Squares of differential operators for a quartic dispersion

(a) On the line, with p = −i d/dx, let H = p⁴ + 4px²p + (1/2)x⁴ + x². Enclose E₀, the infimum of ⟨H⟩.
(b) As in (a), with H = p⁴ + 4px²p + 2x⁴ + x².

Bounds are rounded outwards (lower ones down, upper ones up). Gaps and percentages come from the rounded numbers as printed.

(a) H is real, so take ψ real. Products are reduced by parts: ∫fψψ′ = −½∫f′ψ², ∫fψ′ψ″ = −½∫f′ψ′² and ∫fψψ″ = ∫(½f″ψ² − fψ′²).

The squares
  ‖ψ″ − (7/10)x²ψ + (9/10)ψ‖² = ⟨p⁴ + (7/5)px²p − (9/5)p² + (49/100)x⁴ − (63/50)x² − 59/100⟩
  (1/100)‖x²ψ − (1/3)ψ‖² = ⟨(1/100)x⁴ − (1/150)x² + 1/900⟩
  (13/5)‖xψ′‖² = ⟨(13/5)px²p⟩
  (9/5)‖ψ′ + (10/9)xψ‖² = ⟨(9/5)p² + (20/9)x² − 2⟩
  (2/45)‖xψ‖² = ⟨(2/45)x²⟩
add up to ⟨H − 233/90⟩, so E₀ ≥ 233/90 > 2.58.

Mixing xψ′ into the squares does better:
  ‖ψ″ + (7/10)x²ψ + (23/10)xψ′ + (13/10)ψ‖² = ⟨p⁴ + (389/100)px²p − (49/10)p² + (49/100)x⁴ − (301/100)x² + 1/10⟩
  (1/100)‖x²ψ − xψ′ − ψ‖² = ⟨(1/100)px²p + (1/100)x⁴ + (1/100)x²⟩
  (1/10)‖xψ′‖² = ⟨(1/10)px²p⟩
  (49/10)‖ψ′ + (44/49)xψ‖² = ⟨(49/10)p² + (968/245)x² − 22/5⟩
  (12/245)‖xψ‖² = ⟨(12/245)x²⟩
These add up to ⟨H − 43/10⟩, so E₀ ≥ 43/10 = 4.3.

The state e^(−x²/2) has ⟨p⁴⟩ = 3/4, ⟨px²p⟩ = 3/4, ⟨x⁴⟩ = 3/4 and ⟨x²⟩ = 1/2, so E₀ ≤ 3/4 + 3 + 3/8 + 1/2 = 37/8 < 4.63.

So 4.30 ≤ E₀ ≤ 4.63, a gap of 13% of the height above the least value of H's Weyl symbol (2.50). Numerically (uncertified) E₀ ≈ 4.504. On the same scale the lower bounds 2.58 and 4.30 miss it by 77% and 8.2%, and the upper by 5.0%.

(b) The squares
  ‖ψ″ − (7/5)x²ψ + (6/5)ψ‖² = ⟨p⁴ + (14/5)px²p − (12/5)p² + (49/25)x⁴ − (84/25)x² − 34/25⟩
  (1/25)‖x²ψ − (1/2)ψ‖² = ⟨(1/25)x⁴ − (1/25)x² + 1/100⟩
  (6/5)‖xψ′‖² = ⟨(6/5)px²p⟩
  (12/5)‖ψ′ + (4/3)xψ‖² = ⟨(12/5)p² + (64/15)x² − 16/5⟩
  (2/15)‖xψ‖² = ⟨(2/15)x²⟩
add up to ⟨H − 91/20⟩, so E₀ ≥ 91/20 = 4.55.

Mixing xψ′ into the squares does better:
  ‖ψ″ + (7/5)x²ψ + (13/5)xψ′ + (41/30)ψ‖² = ⟨p⁴ + (99/25)px²p − (16/3)p² + (49/25)x⁴ − (532/75)x² + 1003/900⟩
  (1/25)‖x²ψ + (2/3)xψ′ − (1/3)ψ‖² = ⟨(4/225)px²p + (1/25)x⁴ − (8/75)x² + 1/75⟩
  (1/45)‖xψ′ + ψ‖² = ⟨(1/45)px²p⟩
  (16/3)‖ψ′ + (99/80)xψ‖² = ⟨(16/3)p² + (3267/400)x² − 33/5⟩
  (13/400)‖xψ‖² = ⟨(13/400)x²⟩
These add up to ⟨H − 197/36⟩, so E₀ ≥ 197/36 > 5.472.

The state e^(−2x²/3) has ⟨p⁴⟩ = 4/3, ⟨px²p⟩ = 3/4, ⟨x⁴⟩ = 27/64 and ⟨x²⟩ = 3/8, so E₀ ≤ 4/3 + 3 + 27/32 + 3/8 = 533/96 < 5.553.

So 5.472 ≤ E₀ ≤ 5.553, a gap of 2.3% of the height above the least value of H's Weyl symbol (3.52). Numerically (uncertified) E₀ ≈ 5.5161. On the same scale the lower bounds 4.550 and 5.472 miss it by 27% and 1.3%, and the upper by 1.0%.